The ground-state spin of Fe₇ as a sulfide-bridged trigonal prism with one end capped

All 7 sites are Fe²⁺ (s = 2). H = Σ J Sᵢ·Sⱼ over 12 bonds (model values, cm⁻¹):
J = 150 on 1–2, 1–3, 1–4, 2–5, 3–6, 4–7
J = 100 on 2–3, 2–4, 3–4
J = 50 on 5–6, 5–7, 6–7
Without diagonalizing, which total spin from 0 to 14 has the least energy E(S)? M is the total Sᶻ.

Bounds are rounded outwards (lower ones down, upper ones up) unless marked “about”. Differences and the percentage come from the printed bounds.

Lieb–Mattis fails on the loop 1–2–3–1, with its 3 antiferromagnetic bonds. A best collinear state turns 3, 4, 5 down and frustrates 1–2, 3–4, 6–7, for an energy −5400 + 2×1200 = −3000 and |M| = 2.

S(A) sums the spins on the sites A, and a ⊗ b → c gives the sizes of two spins and of their sum. In a coupled state Sᵢ acts as gᵢS(A) (projection theorem), with g = 1 at first. Joining A to B adds the energy K times the product S(A)·S(B), where K = Σ J gᵢgⱼ over the bonds between them:
  Align S(1,5) to 4: g = 1/2.
  Align S(3,7) to 4: g = 1/2.
  Align S(4,6) to 4: g = 1/2.
  S(3,7) with S(4,6), 4 ⊗ 4 → 1: product (2 − 20 − 20)/2 = −19, K = 100×(1/2)×(1/2) + 2×150×(1/2)×(1/2) + 50×(1/2)×(1/2) = 112.5, energy −2137.5; g scales by 1/2 and 1/2.
  S(1,5) with S(3,4,6,7), 4 ⊗ 1 → 3: product (12 − 20 − 2)/2 = −5, K = 2×150×(1/4)×(1/2) + 2×50×(1/4)×(1/2) = 50, energy −250; g scales by (20 − 5)/12 = 5/4 and −1/4.
  S(1,3…7) with S₂, 3 ⊗ 2 → 1: product (2 − 12 − 6)/2 = −8, K = 2×150×(5/8) + 2×100×(−1/16) = 175, energy −1400.
So min E ≤ −2137.5 − 250 − 1400 = −3787.5, with S = 1. A matrix-product state certifies E(1) ≤ −3935.8. Any sector with a lower bound above that is out.

Split H − 535M into solvable pieces, whose minima add up to a lower bound. M′ is a piece's own M:
  5 S₁·S₂ − 5M′ is least at 2 ⊗ 2 → 0: 5×(−6) − 5×0 = −30; likewise S₁·S₃ and S₁·S₄
  115 S₂·S₅ − 230M′ is least at 2 ⊗ 2 → 1: 115×(−5) − 230×1 = −805; likewise S₃·S₆ and S₄·S₇
  35 S₂·S(1,5) − 105M′ is least at 2 ⊗ 4 → 2: 35×(−10) − 105×2 = −560; likewise S₃·S(1,6) and S₄·S(1,7)
  5 S(1,2,3)² − 10M′ is least at spin 0: 5×0 − 10×0 = 0; likewise S(1,2,4)² and S(1,3,4)²
  25 S(5,6,7)² − 200M′ is least at spin 3: 25×12 − 200×3 = −300
  45 S(1,2,3,4)² − 175M′ is least at spin 1: 45×2 − 175×1 = −85
Bonds in several pieces get their full J: 90 + 35 + 2×10 + 5 = 150 on 1–2; 90 + 10 = 100 on 2–3; 115 + 35 = 150 on 2–5 (and bonds equivalent by symmetry). The pieces' fields total 175 + 3×105 + 3×10 + 3×5 = 535 on 1; 230 + 175 + 105 + 2×10 + 5 = 535 on 2, 3, 4; 230 + 200 + 105 = 535 on 5, 6, 7. Subtract the squares' s(s+1) terms, 1800. The sum is −3×30 − 3×805 − 3×560 − 300 − 85 − 1800 = −6370, so at M = S, E(S) ≥ −6370 + 535S. That reaches −3935.8 at S ≈ 4.55, and excludes S ≥ 5.

A moment bound minimizes ⟨H⟩ requiring only ⟨O†O⟩ ≥ 0 for spin polynomials O of a given degree (at degree 3, scalars and vectors on connected sites), and that S² acts as S(S+1) in the moments used. Optimality adds two facts about a sector's lowest state: ⟨[H, Sᵢ·Sⱼ×Sₖ]⟩ = 0, and ⟨[O, [H, O]]⟩ ≥ 0 for O = Σ c Sᵢ·Sⱼ. Certified bounds on E(S) (costs are for S = 1), with a dash where one wasn't run:
S | multiplets | degree 1 (6 moments, <0.1 s) ≥ | degree 2 (56, <0.1 s) ≥ | + optimality (56, <0.1 s) ≥ | + degree 3 (286, 0.2 s) ≥ | trial ≤
0 | 260 | −4537.7 | −4001.4 | −3996.5 | −3930.0 | −3886.1
1 | 735 | −4579.4 | −4032.1 | −4023.2 | −3971.2 | −3935.8
2 | 1085 | −4500.1 | −3959.9 | −3955.1 | −3916.9 | −3906.5
3 | 1260 | −4329.2 | −3745.4 | – | – | –
4 | 1260 | −4064.9 | −3426.9 | – | – | –
The spins not listed are already excluded.

Degree 1 removes none; degree 2 removes S = 3 and 4; optimality removes none; degree 3 removes S = 0 and 2. E(1) is enclosed to 35.4 cm⁻¹ (0.90% of 3935.8). So the ground state has S = 1, and not the collinear 2. The lowest level of another spin lies between −3930 + 3935.8 = 5.8 and −3906.5 + 3971.2 = 64.7 cm⁻¹ higher. In H − hM, no higher spin crosses before h = −3916.9 + 3935.8 = 18.9 cm⁻¹, about 20 T at g = 2 (0.9337 cm⁻¹ per tesla).

Uncertified mean ⟨Sᶻᵢ⟩ at M = S = 1 in the last relaxation (trial state in brackets): 1.30 (1.13) on {1}, −0.47 (−0.42) on {2,3,4}, 0.37 (0.38) on {5,6,7}. Over all sites they add up to M, apart from rounding.